A wire network of six cells at flux 1/8 per square

· 1 2 2 · ·
3 1 · · · ·
3 4 4 5 6 6

Equal digits mark the unit squares of one cell, and thin wires follow the cells' outlines. With f = 1/8 flux quanta per square, bound the lowest eigenvalue λ of (−i d/ds − a)², where a is the vector potential along a wire and junctions are Kirchhoff. In a superconductor, λ sets the Little–Parks shift of Tc.

Bounds are rounded outwards (lower ones down, upper ones up). Percentages come from the printed bounds.

From the picture's lower left corner, the junctions are at A(2, 3), B(1, 2), C(2, 2), D(1, 1), E(2, 1), F(3, 1), G(4, 1), H(1, 0), I(3, 0), J(4, 0). A ring of length P whose flux is δ from an integer costs at least (2πδ/P)². Share out each wire's kinetic energy among rings:

cells enclosed | wires | P | flux | level | share | share×level ≥
2 | AC AC′ | 6 | 1/4 | π²/144 | 1/2 | 0.0342
3 | BD BH DH | 6 | 1/4 | π²/144 | 3/10 | 0.0205
5 | FG FI GJ IJ | 4 | 1/8 | π²/256 | 1/10 | 0.0038
6 | GJ GJ′ | 6 | 1/4 | π²/144 | 1/2 | 0.0342
1, 2 | AB AC′ BD CE DE | 10 | 1/2 | π²/100 | 3/10 | 0.0296
1, 3 | AB AC BH CE DE DH | 10 | 1/2 | π²/100 | 1/5 | 0.0197
1, 4 | AB AC BD CE DH EF FI HI | 10 | 1/2 | π²/100 | 1/5 | 0.0197
3, 4 | BD BH DE EF FI HI | 10 | 1/2 | π²/100 | 1/5 | 0.0197
4, 5 | DE DH EF FG GJ HI IJ | 8 | 3/8 | 9π²/1024 | 3/10 | 0.0260
5, 6 | FG FI GJ′ IJ | 8 | 3/8 | 9π²/1024 | 2/5 | 0.0346
1, 3, 4 | AB AC BH CE EF FI HI | 12 | 3/4 | π²/576 | 1/10 | 0.0017
1, 2, 3, 4, 5 | AB AC′ BH CE EF FG GJ HI IJ | 18 | 9/8 | π²/5184 | 1/10 | 0.0001
1, 2, 3, 4, 5, 6 | AB AC′ BH CE EF FG GJ′ HI IJ | 22 | 11/8 | 9π²/7744 | 1/10 | 0.0011

No wire's shares may exceed 1 in all, and each wire collects share×level from every ring through it. The phase θ is for later.

wire | cells beside it | ℓ | θ = 2πf∫x dy | share used | cost per probability
AB | 1 | 2 | −π/4 | 1 | 0.0296 + 0.0197 + 0.0197 + 0.0017 + 0.0001 + 0.0011 = 0.0719
AC | 1, 2 | 1 | −π/2 | 1 | 0.0342 + 0.0197 + 0.0197 + 0.0017 = 0.0753
AC′ | 2 | 5 | −π | 1 | 0.0342 + 0.0296 + 0.0001 + 0.0011 = 0.0650
BD | 1, 3 | 1 | −π/4 | 1 | 0.0205 + 0.0296 + 0.0197 + 0.0197 = 0.0895
BH | 3 | 4 | 0 | 1 | 0.0205 + 0.0197 + 0.0197 + 0.0017 + 0.0001 + 0.0011 = 0.0628
CE | 1 | 1 | −π/2 | 1 | 0.0296 + 0.0197 + 0.0197 + 0.0017 + 0.0001 + 0.0011 = 0.0719
DE | 1, 4 | 1 | 0 | 1 | 0.0296 + 0.0197 + 0.0197 + 0.0260 = 0.0950
DH | 3, 4 | 1 | −π/4 | 1 | 0.0205 + 0.0197 + 0.0197 + 0.0260 = 0.0859
EF | 4 | 1 | 0 | 1 | 0.0197 + 0.0197 + 0.0260 + 0.0017 + 0.0001 + 0.0011 = 0.0683
FG | 5 | 1 | 0 | 1 | 0.0038 + 0.0260 + 0.0346 + 0.0001 + 0.0011 = 0.0656
FI | 4, 5 | 1 | −3π/4 | 1 | 0.0038 + 0.0197 + 0.0197 + 0.0346 + 0.0017 = 0.0795
GJ | 5, 6 | 1 | −π | 1 | 0.0038 + 0.0342 + 0.0260 + 0.0001 = 0.0641
GJ′ | 6 | 5 | −3π/2 | 1 | 0.0342 + 0.0346 + 0.0011 = 0.0699
HI | 4 | 2 | 0 | 1 | 0.0197 + 0.0197 + 0.0260 + 0.0017 + 0.0001 + 0.0011 = 0.0683
IJ | 5 | 1 | 0 | 1 | 0.0038 + 0.0260 + 0.0346 + 0.0001 + 0.0011 = 0.0656

The cheapest wire bounds the whole, so λ ≥ 0.0628, set by BH. From above, London's trial state has constant modulus. If its phase winds (0, 0, 0, 0, 0, 0) times around the cells, its loop currents 2πj obey Kirchhoff's equations, with lengths as resistances and winding − flux as the source:

6j₁ − j₂ − j₃ − j₄ = −1/4
−j₁ + 6j₂ = −1/4
−j₁ + 6j₃ − j₄ = −1/4
−j₁ − j₃ + 6j₄ − j₅ = −1/4
−j₄ + 4j₅ − j₆ = −1/8
−j₅ + 6j₆ = −1/4

Thus j ≈ (−0.0744, −0.0541, −0.0667, −0.0757, −0.0632, −0.0522), and Σj×(right side) ≈ 0.08868. Times 4π², over the total length 28, this gives λ ≤ 0.1251. The windings (1, 0, 0, 0, 0, 0) give the next-lowest value, 0.1753.

Solving on each wire gives an exact count. The levels below k² number Σ⌊kℓ/π⌋ plus the negative pivots of the Hermitian matrix with diagonal Σ cot kℓ and off-diagonals −Σexp(iθ)/sin kℓ.

Here every kℓ is below π, so only the pivots count.

k | pivots, A to J | count
0.339 | 3.95, 3.65, 2.55, 5.60, 3.50, 5.93, 4.02, 1.46, 3.94, 0.0011 | 0
0.3391 | 3.95, 3.65, 2.55, 5.60, 3.50, 5.92, 4.02, 1.45, 3.94, −0.0021 | 1

The count gives 0.114921 ≤ λ ≤ 0.114989. The rings reach 55% of that upper bound, and London's exceeds it by 8.8%.

The three methods at this and other fields:

flux f | rings' bound, best shares | λ | London's bound | windings
1/12 | 0.0365 | 0.0547 to 0.0548 | 0.0556 | (0, 0, 0, 0, 0, 0)
1/8 | 0.0672 | 0.114921 to 0.114989 | 0.126 | (0, 0, 0, 0, 0, 0)
1/6 | 0.0761 | 0.161 to 0.162 | 0.202 | (0, 0, 0, 1, 0, 0)
1/4 | 0.103 | 0.229 to 0.230 | 0.266 | (1, 0, 0, 1, 0, 1)
1/3 | 0.0675 | 0.160 to 0.161 | 0.195 | (0, 1, 1, 1, 0, 1)
5/12 | 0.0356 | 0.0714 to 0.0715 | 0.0926 | (1, 1, 1, 1, 0, 1)
1/2 | 0.0170 | 0.0319 to 0.0320 | 0.0965 | (1, 1, 1, 1, 0, 1)